Ground-state energy of soft matter on a line with the contact repulsion max(0, 1 − r/1.8)³

Identical classical particles lie on a line at mean density 1, with the pair energy v(r) = max(0, 1 − r/1.8)³. They may coincide. Bound e₀, the infimum of the energy per particle e over all periodic configurations, with any cell and any number of particles in it.

Bounds are rounded outwards (lower ones down, upper ones up) after allowing for numerical error, which can move even a round value. Unless stated otherwise, gaps come from the printed bounds.

Poisson summation gives, for any smooth and rapidly falling radial h,
e = [ĥ(0) − h(0)]/2 + ½ Σ n (v − h)(r) + ½ Σ m ĥ(k),
where n is the mean number of partners at distance r, m ≥ 0 is the Bragg intensity at |k| > 0 (1 for each reciprocal vector of a lattice), and transforms use exp(−2πik·x). The first term is Cohn and Kumar's bound if h ≤ v and ĥ ≥ 0. Numerically v̂(0) = 0.9000, and v̂ stays above −10⁻⁵ up to k = 4.

The best trial crystal from a wider scan, and four of its rivals, with each pair on a site costing v(0) = 1. Both v and e use the unrounded r, and e covers all shells, with the tail bounded.
crystal | per site | first three r (n) on other sites | v(r) | e, at most
evenly spaced | 1 | 1 (2), 2 (2), 3 (2) | 0.0878, 0, 0 | 0.087791495199
evenly spaced | 2 | 2 (4), 4 (4), 6 (4) | 0, 0, 0 | 0.501
evenly spaced | 3 | 3 (6), 6 (6), 9 (6) | 0, 0, 0 | 1.001
evenly spaced | 4 | 4 (8), 8 (8), 12 (8) | 0, 0, 0 | 1.51
evenly spaced | 5 | 5 (10), 10 (10), 15 (10) | 0, 0, 0 | 2.01
Here v is convex, so Jensen's inequality for the j-th neighbours, whose mean distance is j, already proves even spacing optimal. What follows shows how well the Fourier method recovers that.

A certificate of degree 3. With x = 0.8πr² and y = πk²/0.8, the transform takes x, x², x³ times e⁻ˣ to 0.5 − y, 0.75 − 3y + y², 1.875 − 11.25y + 7.5y² − y³ times 0.8^(−1/2) e⁻ʸ. So
h = (0.4768 + 0.1621x + 0.06113x² − 0.01224x³) e⁻ˣ has
ĥ = 0.8^(−1/2) (0.5807475 − 0.20779y − 0.03067y² + 0.01224y³) e⁻ʸ.
Interval arithmetic proves h ≤ v and ĥ ≥ 0. It's nearly tight at r = 0.92 (v = 0.1169, h = 0.1168), r = 1.66 (v = 0.0004705, h = 0.0004574) and k = 0.92 (ĥ = 2.9×10⁻⁵). With ĥ(0) = 0.64930 it gives e₀ ≥ 0.0862.

Higher degrees, verified in the same way, with the best of five widths. Gaps are relative to the upper bound. The shells (uncertified) are the first with a weight over 0.001 in the relaxed optimum, the cheapest n, m ≥ 0 that obey Poisson's formula to that degree. No configuration need have them.
degree | x/πr² | r (n) | k (m) | lower bound | gap | seconds (for that width)
3 | 0.8 | 0.924 (1.49), 1.659 (3.03) | 0.921 (1.45) | 0.08630 | 1.7% | 0.04
7 | 1.5 | 0.987 (1.8), 1.131 (0.17), 1.676 (0.39) | 0.988 (1.87), 1.278 (0.19) | 0.087686 | 0.12% | 0.07
15 | 0.8 | 1 (2), 2 (2), 2.728 (0.0032) | 1 (2), 2 (2) | 0.0877914859 | 1.1×10⁻⁵% | 0.2
27 | 2 | 1 (2), 2 (2), 3 (2) | 1 (2), 2 (2) | 0.087791495168 | 3.5×10⁻⁸% | 0.3
So 0.087791495168 ≤ e₀ ≤ 0.087791495199.

The gap, from unrounded values, shell by shell in the best trial state:
shell | n or m | share of gap
r = 1 | 2 | 18.7%
r = 2 | 2 | 16.7%
r = 3 | 2 | 3.4%
k = 1 | 2 | 11.3%
k = 2 | 2 | 12.8%
k = 3 | 2 | 12.8%
Farther shells supply 24.3%.

The last h also proves e₀ ≥ 0.32921834959766ρ − 0.24142685442966 at every density ρ.